Two-dimensional H at 6 bohr from a hard wall, in an electric field of 0.02, odd in x: a moment bootstrap for the energy, and which identities to add

An electron moves in the xz plane at distance r from a nucleus of charge 1 fixed at the origin. An electric field of 0.02 is parallel to z. A hard wall confines it to z ≥ −6. E is the lowest level that is odd in x. In atomic units
  H = −∇²/2 + V, with V = z/50 − 1/r.
A large variational calculation gives E ≈ −0.225278 (computed). The task is to prove a lower bound without a basis set.

The configurations are |z| ≤ r with z ≥ −6. The lowest state is unique and has no nodes beyond those that its symmetry forces, so it is χ times a function of r and z, where χ = x. As ∇²χ = 0, ∇²(χf) = χΔf, where Δf = ∇²f + 2∇χ·∇f/χ. Then
  |∇r|² = 1, |∇z|² = 1, ∇r·∇z = z/r, Δr = 3/r, Δz = 0.

Let ψ be the lowest state, ⟨X⟩ the mean of X with weight |ψ|², and g = ∇ ln(ψ/χ). For any function f, ⟨f(H − E)⟩ = 0, which after integrating by parts reads
  ⟨f|g|²/2 + f(V − E) − Δf/4⟩ = 0.
For any vector field Y, integrating by parts gives
  ⟨Y·g + div Y/2⟩ = 0,
where div includes the weight |χ|², so that div(h∇v) = ∇h·∇v + hΔv. Here Y and ∇f must stay bounded near the charges, have no jumps, and grow at most like a power, so that no boundary term is left. The bootstrap keeps a few of these identities, forgets that they come from a wave function, and allows any probability distribution of the configuration and of g that satisfies them. The bound is the lowest energy of any allowed distribution. An identity that this distribution already satisfies can't improve it alone. One that it violates may not either, if other distributions tie with it. To prove a bound, add the identities with multipliers, so that f and Y become sums. Completing the square in g gives
  ⟨f(V − E) − Δf/4 + div Y/2 − |Y|²/(2f)⟩ ≤ 0, provided that f ≥ 0.
So if the function in these brackets is nowhere negative with E₀ in place of E, then (E − E₀)⟨f⟩ ≥ 0, and E ≥ E₀. “Proved” means that this was verified rigorously for all configurations by Bernstein subdivision. Proved bounds are rounded down, and the gaps and their percentages come from the bounds and E as printed. Limits are for ε → 0⁺, and a vanishing probability can still add to a mean that is large there. The distributions are rounded, so they meet even the kept identities only to within about 3% of their terms.

Each round scans a list of 28 simple identities for single additions, taking each f with its matching Y. It also looks for groups, by adding all the identities up to some degree and, if they gain, dropping the least useful in turn. It sets aside additions that gain too little, are numerically doubtful, or would bring more than 6 new identities or 17 in all. Of the rest it keeps the one with the largest estimate of ln(old gap/new gap)/(n + 1), even if another has a better bound. Here n is the number of identities added, and the gap is to the computed E. Any other additions shown are picked afterwards, and only if their bounds are worse and don't nearly tie. The tests on the distributions also come afterwards, and play no part in the choice.

Start with (1) and (2):
  (1) f = 1: ⟨|g|²⟩/2 + ⟨z⟩/50 − ⟨1/r⟩ − E = 0.
  (2) Y = ∇r: ⟨∇r·g⟩ + 3⟨1/r⟩/2 = 0.
With f = 1 and Y = 0.67∇r, E ≥ −0.345 is proved, which leaves a gap of 0.12 to the computed E.
The allowed distribution with the lowest energy is about this one (computed), which no wave function has:
  probability 1 at r = 6, z = −6 (at the wall, along −z), with g = −0.67∇r
  probability 0.28ε at r = ε, z = 0 (at the origin, at 90° to +z), with g = −0.67∇r

Round 1. Some of the candidate identities, tested on this distribution with E = −0.345:
  (3) f = z: ⟨z|g|²⟩/2 + ⟨z²⟩/50 − ⟨z/r⟩ − E⟨z⟩ = 0.
    Here the left side is −1.35 + 0.72 + 1.00 − 2.07 ≈ −1.70.
  (4) Y = z∇r: ⟨z∇r·g⟩ + 2⟨z/r⟩ = 0.
    Here the left side is 4.02 − 2.00 ≈ 2.02.
  (5) Y = ∇z: ⟨∇z·g⟩ = 0.
    Here the left side is 0.670.
  (6) f = r: ⟨r|g|²⟩/2 − 3⟨1/r⟩/4 − 1 + ⟨rz⟩/50 − E⟨r⟩ = 0.
    Here the left side is 1.35 − 0.34 − 1.00 − 0.72 + 2.07 ≈ 1.36.
  (7) Y = z∇z: ⟨z∇z·g⟩ + 1/2 = 0.
    Here the left side is −4.02 + 0.50 ≈ −3.52.
  (8) Y = r∇r: ⟨r∇r·g⟩ + 2 = 0.
    Here the left side is −4.02 + 2.00 ≈ −2.02.
Adding identities to those kept so far would give (computed):
  (3) and (4): E ≥ −0.298
  (5): no gain (meaning under about 1% of what is left to gain)
  (6) and (8): E ≥ −0.292
  (4), (5), (6) and (7): E ≥ −0.236
Keep (4), (5), (6) and (7). Leaving one of them out would give, for example (computed):
  (4), (5) and (6) alone: E ≥ −0.251
  (5), (6) and (7) alone: E ≥ −0.251
With f = 1 + 0.005r and Y = (0.675 + 0.037z)∇r + (0.103 − 0.014z)∇z, E ≥ −0.2362 is proved, which leaves a gap of 0.011.

Round 2. Some of the candidate identities:
  (9) Y = r∇z: ⟨r∇z·g⟩ + ⟨z/r⟩/2 = 0.
  (10) f = r²z: ⟨r²z|g|²⟩/2 − 3⟨z⟩ − ⟨rz⟩ + ⟨r²z²⟩/50 − E⟨r²z⟩ = 0.
  (11) Y = r²z∇r: ⟨r²z∇r·g⟩ + 3⟨rz⟩ = 0.
  (12) f = rz²: ⟨rz²|g|²⟩/2 − ⟨r⟩/2 − 7⟨z²/r⟩/4 − ⟨z²⟩ + ⟨rz³⟩/50 − E⟨rz²⟩ = 0.
  (13) Y = rz²∇r: ⟨rz²∇r·g⟩ + 3⟨z²⟩ = 0.
Adding identities to those kept so far would give (computed):
  (9): E ≥ −0.2356
  (10) and (11): no gain
  (3): E ≥ −0.2360
  (8): E ≥ −0.2355
  (12) and (13): E ≥ −0.2341
Keep (12) and (13). Leaving one of them out would give, for example (computed):
  (12) alone: E ≥ −0.2357
With f = 1 + 0.0014r + 0.00063rz² and Y = (0.669 + 0.035z + 0.0003rz²)∇r + (0.098 − 0.012z)∇z, E ≥ −0.2343 is proved, which leaves a gap of 0.0090.

Round 3. Some of the candidate identities:
  (14) f = rz: ⟨rz|g|²⟩/2 − 5⟨z/r⟩/4 − ⟨z⟩ + ⟨rz²⟩/50 − E⟨rz⟩ = 0.
  (15) Y = rz∇r: ⟨rz∇r·g⟩ + 5⟨z⟩/2 = 0.
  (16) f = r²: ⟨r²|g|²⟩/2 − 2 − ⟨r⟩ + ⟨r²z⟩/50 − E⟨r²⟩ = 0.
  (17) Y = rz∇z: ⟨rz∇z·g⟩ + ⟨r⟩/2 + ⟨z²/r⟩/2 = 0.
Adding identities to those kept so far would give (computed):
  (9), (14), (15), (16) and (17): E ≥ −0.2310
  (9): no gain
  (14) and (15): E ≥ −0.2335
  (15): E ≥ −0.2336
  (8): no gain
Keep (9), (14), (15), (16) and (17). Leaving one of them out would give, for example (computed):
  (9), (14), (15) and (16) alone: E ≥ −0.2318
  (9), (14), (15) and (17) alone: E ≥ −0.2334
With f = 1 + 0.0018r + 0.0009r² + 0.0145rz + 0.00146rz² and Y = (0.668 + 0.0226z + 0.0105rz + 0.0014rz²)∇r + (0.0607 + 0.023r − 0.004z + 0.003rz)∇z, E ≥ −0.2312 is proved, which leaves a gap of 0.0059.
One more round was tried, but did not end in a better proved bound.

With 13 identities, the gap is 4.9% of the first one.